Weighted clusters for a compass–Heisenberg-type model on the NiAs net, J = −0.1

Spins 1/2 with Pauli matrices σ = (X, Y, Z) sit on the infinite NiAs net (octahedral and trigonal-prismatic sites). Its 3D cell has four sites (A1, A2, B1, B2), and B2(1,0,0) is B2 shifted by (1,0,0) cells. Each cell's twelve bonds are equivalent, with K = 1: x-bonds A1–B2, A1–B2(1,0,0), A1–B2(0,−1,0), A2–B1, A2–B1(−1,0,0), A2–B1(0,1,0); y-bonds A1–B1, A1–B1(−1,0,0), A1–B1(0,1,0), A2–B2(0,0,1), A2–B2(1,0,1), A2–B2(0,−1,1).
H = Σ K σᵞᵢσᵞⱼ + J Σ σᵢ·σⱼ counts each bond once, with J = −0.1. Here γ is the bond's own axis. Bound the ground-state energy per site, e.

Bounds are rounded outwards (lower ones down, upper ones up), and a tiny safety margin can shift even round values. Unless stated otherwise, gaps and percentages come from the printed numbers.

Let k be the mean of ⟨σᵞσᵞ⟩ over the bonds and c that of ⟨σ·σ⟩ over the bonds. Then e = 3k − 0.3 c. A symmetry that permutes the bonds' axes permutes X, Y and Z with them, by a rotation that includes time reversal if the permutation is odd. One bond is diagonal in Bell states, with levels −0.7, −1.1, 0.9, 0.9. Term by term, e ≥ −3 × 1.1 = −3.3000.

Any state bounds e from above. These repeat a unit along the given cell vectors, perhaps with commuting or disjoint gates on top, so that interval arithmetic can evaluate them on the infinite lattice.
optimized unit | repeated by | e ≤
four unentangled spins | (1,0,0) (0,1,0) (0,0,1) | −1.5 + 10⁻⁶
four spins with 12 commuting gates exp(−iθSᶻSᶻ), one a bond, in local axes | (1,0,0) (0,1,0) (0,0,1) | −1.6317
one 16-site cluster | (2,2,0) (1,0,1) (1,0,−1) | −1.5804
one 16-site cluster joined by four 4-site gates | (2,2,0) (1,0,1) (1,0,−1) | −1.6148

For Anderson's cluster bound, spread one cell's total couplings, 12 for k and −1.2 for c, over the matching terms in a cluster, to make an operator W. Averaged over its symmetry copies, ⟨W⟩ = 4e in the ground state, so e ≥ λ/4 for its lowest eigenvalue λ. The weights can be tuned, and other terms added with weights that cancel over equivalent places, since neither changes that average. These are six of 50 clusters tried with tuned weights, each the best trade-off of bound and simplicity in its size range, except V, picked as a weaker contrast:
I, A1 with four of its six neighbours: A1, B1, B2, B1(−1,0,0), B1(0,1,0)
II, a square with three of its 15 neighbours: A1, B1, A2, B1(−1,0,0), B1(0,1,0), B2(0,−1,0), B2(0,−1,1)
III, A1 with its six neighbours and two further sites: A1, B1, B2, B1(−1,0,0), B1(0,1,0), B2(1,0,0), B2(0,−1,0), A2, A2(0,0,−1)
IV, A1 with its six neighbours and four further sites: A1, B1, B2, B1(−1,0,0), B1(0,1,0), A2, B2(1,0,0), B2(0,−1,0), A2(0,0,−1), A1(1,1,0), A1(−1,−1,0)
V, a hexagon with four of its 19 neighbours and one further site: A1, B1, A1(1,0,0), B1(1,1,0), A1(1,1,0), B1(0,1,0), B2(1,0,0), A2, A2(1,0,0), A2(1,1,0), B2(1,0,1)
VI, a bond with its ten neighbours and one further site: A1, B2, A2(0,0,−1), B1, B1(−1,0,0), B1(0,1,0), A1(−1,0,0), A1(0,1,0), A2, B2(1,0,0), B2(0,−1,0), A2(−1,0,−1), A2(0,1,−1)

The table has certified lower bounds on e, with the number of free weights in brackets. The gap is from a row's best bound to the best trial state's energy, relative to that energy's magnitude, 1.6317.
cluster | sites | bonds | equal weights | tuned weights | added pair terms | added four-site terms | gap | seconds
I | 5 | 4 | −2.2580 | −2.0077 (4) | −1.9137 (14) | −1.9137 (20) | 17% | 0.1
II | 7 | 8 | −1.9299 | −1.9091 (4) | −1.8746 (12) | −1.8746 (29) | 15% | 0.5
III | 9 | 12 | −1.9624 | −1.8302 (2) | −1.7847 (6) | −1.7818 (21) | 9.2% | 0.8
IV | 11 | 16 | −1.8972 | −1.8148 (8) | −1.7582 (30) | not run | 7.8% | 5
V | 11 | 18 | −1.8604 | −1.8498 (2) | −1.8122 (6) | not run | 11% | 1
VI | 13 | 18 | −1.9145 | −1.7906 (20) | not run | not run | 9.7% | 20
On IV, tuned weights close 31% of the gap from −1.8972 and added pair terms 21%. The 9 sites of III beat the 11 of V by 0.0304.

Number the sites of IV from 1 to 11. Each row's terms share its weight evenly.
for | terms | equal weight | mean in a ground state of that W | tuned weight
k | 1–2, 1–3 | 1.5 | −0.488 | 2.6
k | 1–4, 1–5, 1–7, 1–8 | 3 | −0.539 | 5.8
k | 2–6, 3–9 | 1.5 | −0.816 | 0.6
k | 4–6, 5–6, 7–9, 8–9 | 3 | −0.649 | 2
k | 4–11, 5–10, 7–10, 8–11 | 3 | −0.641 | 1
c | 1–2, 1–3 | −0.15 | 0.254 | −0.3
c | 1–4, 1–5, 1–7, 1–8 | −0.3 | 0.097 | −0.7
c | 2–6, 3–9 | −0.15 | 0.015 | −0.1
c | 4–6, 5–6, 7–9, 8–9 | −0.3 | −0.061 | −0.1
c | 4–11, 5–10, 7–10, 8–11 | −0.3 | 0.315 | 0
Equal weights let k be −0.816 on 2–6 but −0.488 on the equivalent 1–2. Tuning gives these two terms the weights 0.30 and 1.3, and both means become −0.601 in a mixture of the tuned W's lowest states. With these rounded weights, interval Cholesky factorization proves W ≥ −7.2616, so e ≥ −1.8154. The table's −1.8148 comes from a separate certificate, with the weights tuned to seven decimals.

That optimum still tells apart operators that the lattice makes equivalent. Added terms equalize the sets (a), (b) and (c) in turn, each the best of up to four tried, using eight of the 22 further free weights.
set | added terms | mean just before its turn | weight
(a) | X₂X₅, X₂X₄, Y₃Y₇, Y₃Y₈ | 0.448 | −1.03
(a) | X₃X₇, X₃X₈, Y₂Y₅, Y₂Y₄ | 0.635 | 1.13
(a) | X₄X₅, Y₇Y₈ | 0.441 | −0.8
(a) | X₇X₈, Y₄Y₅ | 0.625 | 0.7
(b) | Z₁Z₂, Z₁Z₃ | 0.165 | −1.35
(b) | Z₁Z₄, Z₁Z₅, Z₁Z₇, Z₁Z₈ | 0.172 | 2.32
(b) | Z₂Z₆, Z₃Z₉ | 0.155 | −0.44
(b) | Z₄Z₆, Z₅Z₆, Z₇Z₉, Z₈Z₉ | 0.157 | 0.23
(b) | Z₅Z₁₀, Z₇Z₁₀, Z₄Z₁₁, Z₈Z₁₁ | 0.161 | −0.76
(c) | X₃X₆, Y₂Y₉ | 0.527 | 0.1
(c) | X₆X₇, X₆X₈, Y₄Y₉, Y₅Y₉ | 0.485 | −0.1
The ten earlier weights are now 1.86, 8.85, −0.49, 1.02, 0.76, 0.43, −1.86, 0.16, −0.34, 0.41. With this rounding, W ≥ −7.0405, so e ≥ −1.7602, a gain of 0.0552. With unrounded weights, the three steps bring 94%, 5% and 1% of the gain. The table's −1.7582 comes from a separate certificate, with all 30 free weights tuned to seven decimals.

The best lower bound is the table's entry for IV with added pair terms, whose certificate isn't printed. So −1.7582 ≤ e ≤ −1.6317, which is 0.1317 to 0.2582 below the unentangled state's −1.5. Diagonalizing 16 sites with periods (2,0,0) (1,2,0) (0,0,1) gives an uncertified −1.6897.
uncertified mean | optimum of cluster IV | best trial state | difference × coefficient in e
k | −0.5736 | −0.5385 | 0.1053
c | 0.1245 | 0.0540 | 0.0212
The last column adds up to 0.1265, which is cluster IV's gap.

Retuning cluster IV, without added terms, at other values of J gives these bounds, beside its uncertified means:
J | e ≥ | k | c
−0.7 | −2.4524 | −0.22 | 0.86
−0.5 | −2.0001 | −0.44 | 0.44
−0.3 | −1.8747 | −0.58 | 0.15
0.1 | −2.1755 | −0.60 | −1.23
0.3 | −2.9332 | −0.59 | −1.28
0.7 | −4.4904 | −0.58 | −1.31
Used as a trial state at another J, the original ground state has energy e + (3c)(J + 0.1), which can't be below that row's bound. Since e ≤ −1.6317, J = 0.1 gives c ≥ (−2.1755 + 1.6317)/0.6 ≥ −0.907 and J = −0.5 gives c ≤ (−2.0001 + 1.6317)/(−1.2) ≤ 0.307.